Bounds on the spread of a π₁ hole in 1-methylpyrrole

1-Methylpyrrole, C₅H₇N, has the SMILES Cn1cccc1, whose order numbers its heavy atoms. Its heavy atoms are held planar, with these (x, y, z) in Å and their images under x → −x: C1 (0, 0.01, 1.88), N2 (0, 0, 0.43), C3 (0, 1.12, −0.37), C4 (0, 0.71, −1.69), C5 (0, −0.71, −1.69), C6 (0, −1.12, −0.37), H on C1 (−0.89, 0.51, 2.27), H on C1 (0, −1.03, 2.24). The other hydrogens lie on the outer bisectors, with C–H = 1.09 Å. π means odd in x. Ĥ is the Coulomb Hamiltonian of 8 π electrons (36 more are frozen) in 7 orbitals: π₁² π₂² π₃² π₄² of Hartree–Fock (RHF) in cc-pVDZ, and the 3 virtual π combinations closest to the STO-3G space. Its rounded integrals define a finite-basis problem, not the continuum one. Energies are in eV, with totals counted from E(RHF) = −247.857 Eh. The Fock levels are π₁ −17.14 (36% on C1), π₂ −14.07, π₃ −8.94 (33% on N2), π₄ −7.85, π₅ 7.94 (31% each on C3 and C6), π₆ 10.29 and π₇ 17.27 (49% on H). Percentages are uncertified weights of orbitals on atoms (all H together) and, below, of vectors in excitations i → a of the RHF determinant (only the largest are listed).

ψ is the lowest of 490 ¹A′ states (in Cs). An electron is suddenly removed from π₁. Bound the probability F(t) that the ion is left less than t above ψ, from k Lanczos steps on the normalized hole state. Their diagonal and off-diagonal elements a_k and b_k are fixed by its first 2k energy moments (ψ comes from an untimed, verified diagonalization). Bounds are rounded outwards. Widths are taken from the printed bounds; other table entries, intermediate steps and diagnostics use unrounded values.

The π₁ spin orbital has occupation 0.9949, and its hole spreads over 784 ²A″ states with mean a₁ = 17.288, against Koopmans' 17.14. The variance, b₁² = 3.282², is 33% π₁ π₃ → π₅, 10% π₃² → π₅ and 9.5% π₁ π₂ → π₇. By Cantelli, F(13) ≤ 3.282²/(3.282² + 4.288²) ≈ 0.370 and F(25) ≥ 7.712²/(3.282² + 7.712²) ≈ 0.846.

With a₂ = 30.317 and b₂ = 9.537, the orthonormal polynomials at t = 19 are p₁ = 1.712/3.282 = 0.5216 and p₂ = (−11.317×0.5216 − 3.282)/9.537 = −0.9631. So a line at 19 can hold at most 1/(1 + 0.5216² + 0.9631²) ≈ 0.455. It does so when the Lanczos matrix is extended to 3×3 with the diagonal element 19 − 9.537×0.5216/(−0.9631) ≈ 24.2, which gives the rounded weights 0.5283 at 15.2, 0.4547 at 19 and 0.0171 at 37.6. By the Chebyshev–Markov–Stieltjes inequalities, its weight below t, without and with that line, encloses the true one: F(19) is in [0.528, 0.983]. No gap is needed.

The chain goes on with (a, b) = (31.7, 14.5), (40.1, 16.2), …, and 32 steps take 9 ms. The table bounds F(t), and its last row the most that any cell of a fine partition of the energy axis can hold:
t | k = 1 | k = 2 | k = 4 | k = 8 | k = 16 | k = 32
13 | [0, 0.370] | [0, 0.147] | [0, 0.090] | [0, 0.074] | [0.017, 0.046] | [0.039, 0.040]
15 | [0, 0.673] | [0, 0.480] | [0, 0.440] | [0.006, 0.320] | [0.036, 0.092] | [0.039, 0.040]
16 | [0, 0.867] | [0, 0.824] | [0.001, 0.797] | [0.015, 0.697] | [0.038, 0.518] | [0.126, 0.158]
17 | [0, 0.993] | [0.025, 0.973] | [0.096, 0.947] | [0.137, 0.930] | [0.442, 0.821] | [0.712, 0.719]
18 | [0.044, 1] | [0.283, 0.980] | [0.359, 0.971] | [0.485, 0.956] | [0.643, 0.915] | [0.716, 0.728]
19 | [0.213, 1] | [0.528, 0.983] | [0.575, 0.977] | [0.699, 0.964] | [0.773, 0.953] | [0.927, 0.939]
21 | [0.561, 1] | [0.759, 0.988] | [0.794, 0.983] | [0.861, 0.971] | [0.922, 0.959] | [0.936, 0.951]
25 | [0.846, 1] | [0.887, 0.996] | [0.920, 0.989] | [0.938, 0.982] | [0.951, 0.972] | [0.957, 0.966]
any one line | ≤ 1 | ≤ 0.97 | ≤ 0.89 | ≤ 0.85 | ≤ 0.70 | ≤ 0.59

Diagonalization (uncertified) finds the main lines 0.038 at 12.46 (61% π₂ hole), 0.095 at 15.60 (56% π₄² → π₅), 0.58 at 16.34 (54% π₁ hole) and 0.21 at 18.49 (29% π₃ π₄ → π₆). The widest interval left, at t = 16, is 0.34 eV from the line at 16.34. By k = 32, at least 41% of the π₁ hole is provably outside its strongest line.

For each hole, the same bounds on F at a window's two ends bound the weight in it:
hole | occupation | a₁ | b₁ | k | heaviest Ritz line | window | weight in it
π₁ | 0.995 | 17.29 | 3.28 | 32 | 0.582 at 16.35 | 14 to 18 | [0.677, 0.689]
π₂ | 0.991 | 14.27 | 3.18 | 32 | 0.647 at 12.46 | 10 to 14 | [0.646, 0.647]
π₃ | 0.983 | 9.31 | 3.61 | 32 | 0.935 at 8.45 | 6 to 10 | [0.935, 0.936]
π₄ | 0.970 | 8.44 | 2.85 | 32 | 0.941 at 7.79 | 6 to 10 | [0.940, 0.941]